Moment hierarchy for a compass–Heisenberg-type model on a six-coordinated trigonal net, K = (1, 1), J = −0.1

Spins 1/2 with Pauli matrices σ = (X, Y, Z) sit on an infinite six-coordinated trigonal net. Its 3D cell has three sites (A1 to A3), and A1(1,0,0) is A1 shifted by (1,0,0) cells. Each cell's nine bonds form two symmetry classes:
class 1, K₁ = 1: x-bonds A1–A1(1,0,0), A2–A2(0,1,0), A3–A3(0,0,1) (making chains)
class 2, K₂ = 1: y-bonds A1–A2, A1–A2(−1,0,1), A1–A3(0,1,0), A1–A3(0,0,1), A2–A3, A2–A3(1,1,0) (making a connected net)
H = Σ K σᵞᵢσᵞⱼ + J Σ σᵢ·σⱼ counts each bond once, with J = −0.1. Here γ is the bond's own axis. Bound the ground-state energy per site, e.

Bounds and proved ranges are rounded outwards (lower ends down, upper ends up). Gaps and percentages come from the printed numbers.

Let k₁, k₂ be the means of ⟨σᵞσᵞ⟩ over each class and c₁, c₂ those of ⟨σ·σ⟩ over each class. Then e = k₁ + 2k₂ − 0.1 c₁ − 0.2 c₂. One bond is diagonal in Bell states, with levels −0.7, −1.1, 0.9, 0.9. Term by term, e ≥ −3 × 1.1 = −3.3000.

Any state bounds e from above. These repeat a unit along the given cell vectors, perhaps with commuting or disjoint gates on top, so that interval arithmetic can evaluate them on the infinite lattice.
optimized unit | repeated by | e ≤
six unentangled spins | (1,1,0) (1,0,−1) (0,1,−1) | −1.7 + 10⁻⁶
six spins with 18 commuting gates exp(−iθSᶻSᶻ), one a bond, in local axes | (1,1,0) (1,0,−1) (0,1,−1) | −1.7531
one 12-site cluster | (1,1,−2) (1,0,1) (0,1,1) | −1.7268
one 12-site cluster joined by three 4-site gates | (1,1,−2) (1,0,1) (0,1,1) | −1.7505

The matrix ⟨P†Q⟩ over any list of operators is positive semidefinite in every state. A ground state averaged over symmetries keeps its energy, so entries can be equated under translations and 6 point operations, and many vanish or coincide by spin symmetries and time reversal. Optimizing over the remaining entries, or moments, is a semidefinite program, whose dual certificate is verified in interval arithmetic. The list is centred on A1, with 1 included, and reach is the sum of an operator's sites' distances from the centre, in bonds. For example, with A1, A1(1,0,0), A2, A1(−1,0,0) as sites 0 to 3, the matrix's real part includes
P \ Q | X₀ | X₁ | X₂ | iZ₀Y₂ | iZ₀Y₃
X₀ | 1 | k₁ | ⟨X₀X₂⟩ | k₂ | ⟨Y₀Y₃⟩
X₁ | k₁ | 1 | ⟨X₁X₂⟩ | 0 | 0
X₂ | ⟨X₀X₂⟩ | ⟨X₁X₂⟩ | 1 | −⟨Z₀Z₂⟩ | 0
iZ₀Y₂ | k₂ | 0 | −⟨Z₀Z₂⟩ | 1 | ⟨Y₂Y₃⟩
iZ₀Y₃ | ⟨Y₀Y₃⟩ | 0 | 0 | ⟨Y₂Y₃⟩ | 1

rung | operators added (how many) | moments | e ≥ | relative gap to −1.7531 | uncertified k₁, k₂, c₁, c₂ | seconds
1 | X, Y, Z to reach 1 (21); H's own bond strings to reach 1 (18) | 27 | −1.8284 | 4.3% | −0.32, −0.87, −1.22, −0.55 | <0.1
2 | X, Y, Z to reach 3 (267) | 729 | −1.8284 | 4.3% | −0.32, −0.87, −1.22, −0.55 | 0.8
3 | other Pauli strings on bonds to reach 1 (36) | 729 | −1.7668 | 0.78% | −0.15, −0.95, −1.24, −0.85 | 0.9
4 | X, Y, Z to reach 4 (639); other Pauli strings on bonds to reach 3 (216) | 3618 | −1.7636 | 0.60% | −0.14, −0.96, −1.23, −0.86 | 27

Starting from rung 3's −1.7668, each group of operators is either dropped or extended by one shell, and the extensions' gains were used to choose rung 4:
operators | e ≥ if dropped | next reach (how many) | moments | e ≥ if extended
X, Y, Z | −1.8284 | 4 (639) | 1794 | −1.7643
H's own bond strings | −1.7668 | 3 (108) | 2079 | −1.7668
other Pauli strings on bonds | −1.8284 | 3 (216) | 2553 | −1.7644

Rung 4 raises the −3.3000 found by hand to −1.7636, with a separate certificate that isn't printed. So −1.7636 ≤ e ≤ −1.7531, which is 0.0531 to 0.0636 below the unentangled state's −1.7. Diagonalizing 12 sites with periods (1,1,−2) (1,0,1) (0,1,1) gives an uncertified −1.7575. Minimizing and maximizing a mean under rung 3 and e ≤ −1.7531 bounds it too.
symmetry-averaged mean | rung 4, uncertified | best trial state | proved range
k₁ | −0.143 | −0.112 | −0.242 to −0.075
k₂ | −0.958 | −0.970 | −0.987 to −0.895
c₁ | −1.228 | −1.206 | not run
c₂ | −0.859 | −0.893 | −0.981 to −0.689

At other values of J, rung 3 and a state with commuting gates, its repeating unit and angles chosen afresh for each row, give these bounds, beside the rung's uncertified means:
J | e ≥ | e ≤ | relative gap | k₁ | k₂ | c₁ | c₂
−0.7 | −2.3399 | −2.3023 | 1.6% | −0.15 | −0.15 | 0.90 | 0.90
−0.5 | −1.8266 | −1.7696 | 3.2% | −0.23 | −0.21 | 0.80 | 0.79
−0.3 | −1.4521 | −1.2250 | 19% | −0.45 | −0.36 | 0.22 | 0.37
0.1 | −2.4004 | −2.3847 | 0.66% | −0.16 | −0.95 | −1.28 | −1.03
0.3 | −3.0845 | −3.0526 | 1.0% | −0.18 | −0.93 | −1.28 | −1.10
0.7 | −4.5165 | −4.4280 | 2.0% | −0.22 | −0.87 | −1.28 | −1.18